Exactly solvable pieces for the SU(3) Heisenberg model on the stacked Union Jack lattice, J = (1, 1, 1, 1)

SU(3) spins, each with three colours, sit on the infinite stacked Union Jack lattice (identical layers directly above each other). Its 3D cell has two sites (A, B), and A(1,0,0) is A shifted by (1,0,0) cells. Each cell's eight bonds form four symmetry classes:
class 1, J₁ = 1: A–A(1,0,0), A–A(0,1,0) (in a layer, making sheets)
class 2, J₂ = 1: A–B, A–B(1,0,0), A–B(0,−1,0), A–B(1,−1,0) (in a layer, making sheets)
class 3, J₃ = 1: A–A(0,0,1) (between layers, making chains)
class 4, J₄ = 1: B–B(0,0,1) (between layers, making chains)
H = Σ J Pᵢⱼ counts each bond once, and Pᵢⱼ swaps two sites' colours. Bound the ground-state energy per site, e.

Decimal bounds are rounded outwards (lower ones down, upper ones up). Gaps and percentages come from the printed numbers.

Let pₖ be the mean of ⟨P⟩ over class k. The classes have 1, 2, 1/2 and 1/2 bonds per site, so e = p₁ + 2p₂ + (1/2)p₃ + (1/2)p₄. An operator inequality on a small piece, averaged over its symmetry copies, constrains p₁, p₂, p₃ and p₄ in any state. Minimizing e under such constraints gives a lower bound. A piece's sites are numbered as listed. The sum C of all swaps within a set equals Σ (column − row) over the boxes of its Young diagram, which has at most three rows, and subsets' diagrams combine by the Littlewood–Richardson rule. Diagrams are given by row lengths, in the order of the C terms.

Single bonds allow −1 ≤ p₁, p₂, p₃, p₄ ≤ 1, so e ≥ −4, with the optimum p = (−1, −1, −1, −1).

Stars.
(a) On the six-arm star {B, A, A(−1,0,0), A(0,1,0), B(0,0,1), B(0,0,−1), A(−1,1,0)}, P₁₂+P₁₃+P₁₄+P₁₅+P₁₆+P₁₇ = C(1…7) − C(2…7) has minimum −2, at [3,3,1] [3,3] (C = 1, 3), [4,2,1] [4,2] (C = 3, 5) and [5,1,1] [5,1] (C = 7, 9), and next −1. Its bonds 1–2, 1–3, 1–4, 1–7 (class 2) and 1–5, 1–6 (class 4) give 4p₂ + 2p₄ ≥ −2, which the last optimum's −6 violates.
(b) On the ten-arm star {A, B, A(1,0,0), A(−1,0,0), A(0,1,0), A(0,−1,0), A(0,0,1), A(0,0,−1), B(1,0,0), B(0,−1,0), B(1,−1,0)}, P₁₂+P₁₃+P₁₄+P₁₅+P₁₆+P₁₇+P₁₈+P₁₉+P₁,₁₀+P₁,₁₁ = C(1…11) − C(2…11) has minimum −2, at [5,5,1] [5,5] (C = 13, 15), [6,4,1] [6,4] (C = 15, 17), [7,3,1] [7,3] (C = 19, 21) and others, and next −1. Its bonds 1–3, 1–4, 1–5, 1–6 (class 1), 1–2, 1–9, 1–10, 1–11 (class 2) and 1–7, 1–8 (class 3) give 4p₁ + 4p₂ + 2p₃ ≥ −2, which the last optimum's −10 violates.
By (a) and (b), e = (1/4)(4p₂ + 2p₄) + (1/4)(4p₁ + 4p₂ + 2p₃) ≥ −1/2 − 1/2 = −1, now at p = (−1/2, 0, 0, −1).

Simplices gain nothing, as p = (−1/2, 0, 0, −1) still satisfies the one inequality kept for these pieces: p₁ + 2p₂ ≥ −3, from equal weights on the triangle {A, B, A(0,1,0)}.

Complete multipartite pieces.
(c) On the square {A, B, A(−1,0,0), A(0,1,0)} (opposite corners first), P₁₃+P₁₄+P₂₃+P₂₄ = C(1…4) − C(3,4) − C(1,2) has minimum −2, at [2,1,1] [2] [1,1] (C = −2, 1, −1) and [2,2] [2] [2] (C = 0, 1, 1), up to swapping like groups of sites, and next 0, for example at [2,1,1] [1,1] [1,1] (C = −2, −1, −1). Its bonds 1–3, 1–4 (class 1) and 2–3, 2–4 (class 2) give 2p₁ + 2p₂ ≥ −2, which the last optimum's −1 satisfies.
They gain nothing, as p = (−1/2, 0, 0, −1) still satisfies all 6 inequalities kept for these pieces. The others aren't listed here.

Pieces with weighted inner bonds gain nothing, as p = (−1/2, 0, 0, −1) still satisfies all 46 inequalities kept for these pieces, which aren't listed here.

Trial states give upper bounds.
A group of n sites, antisymmetrized in n colours, has P = −1 inside. Between groups of n and m sites with s colours in common, ⟨P⟩ = s/(nm).
Colour {A, A(0,−1,0), B(0,−1,0)} with 1,2,3, {B, B(0,0,1), B(0,0,2)} with 1,2,3, {A(0,0,1), A(1,0,1), B(1,0,1)} with 1,2,3 and {A(0,0,2), A(0,−1,2), B(0,−1,2)} with 1,2,3, and repeat by (1,1,0), (1,−1,2) and (1,−1,−1). Then p₁ = (3 × (−1) + 9 × 1/3)/12 = 0, p₂ = (6 × (−1) + 18 × 1/3)/24 = 0, p₃ = 1/3 and p₄ = (2 × (−1) + 4 × 1/3)/6 = −1/9, so e ≤ 1/9 < 0.1112.
Random colours have e = 4/3, and the trial state gains 11/9 on that.

Each row keeps the pieces above it, except in the last column. Gaps run from the exact fractions above to the 1/9 of the trial state, relative to that gain.
pieces added | inequalities kept for these pieces (the strongest for each left side) | e ≥ | gap | e ≥ from these and single bonds
single bonds | 8 | −4.0000 | 336% | −4.0000
stars | 26 | −1.0000 | 91% | −1.0000
simplices | 1 | −1.0000 | 91% | −4.0000
complete multipartite pieces | 6 | −1.0000 | 91% | −2.0000
pieces with weighted inner bonds | 46 | −1.0000 | 91% | −2.2858
The last column also rests on:
  2p₂ + p₃ + p₄ ≥ −2, from equal weights on the square {A, B(0,0,1), B, A(0,0,1)} (opposite corners first)
  2p₁ + 5p₂ + p₃ ≥ −4, from weights 2 (3–4, 3–5) and 1 (1–2, 1–3, 1–4, 1–5) on the 5-site piece {A, A(0,0,1), B, A(−1,0,0), A(0,1,0)}
  4p₁ + 3p₂ + p₄ ≥ −4, from weights 2 (3–4, 3–5) and 1 (1–2, 1–3, 1–4, 1–5) on the 5-site piece {B, B(0,0,1), A, A(−1,0,0), A(0,1,0)}
  for complete multipartite pieces, e = (1/2)(2p₁ + 2p₂) + (1/2)(2p₂ + p₃ + p₄) ≥ −1 − 1 = −2
  for pieces with weighted inner bonds, e = (1/7)p₃ + (3/7)p₄ + (5/14)(2p₁ + 5p₂ + p₃) + (1/14)(4p₁ + 3p₂ + p₄) ≥ −1/7 − 3/7 − 10/7 − 2/7 = −16/7
Of the inequalities kept in all rows together, 72 aren't printed above, as no bound in the table needs them.

So −1.0000 ≤ e ≤ 0.1112. The trial state leaves slack 16/9 in (a) and 8/3 in (b). Multiplied by 1/4 and 1/4, that is 40% and 60% of the gap of 10/9.

Varying J₄ alone also uses:
  4p₂ + 2p₃ ≥ −2, from equal weights on the six-arm star {A, B, A(0,0,1), A(0,0,−1), B(1,0,0), B(0,−1,0), B(1,−1,0)}
  4p₁ + 4p₂ ≥ −2, from equal weights on the eight-arm star {A, B, A(1,0,0), A(−1,0,0), A(0,1,0), A(0,−1,0), B(1,0,0), B(0,−1,0), B(1,−1,0)}
The bound is then a broken line:
J₄ | optimal p | e ≥
0 to 1 | (0, −1/2, 0, 0) | −1
1 to 2 | (−1/2, 0, 0, −1) | −1/2 − (1/2)J₄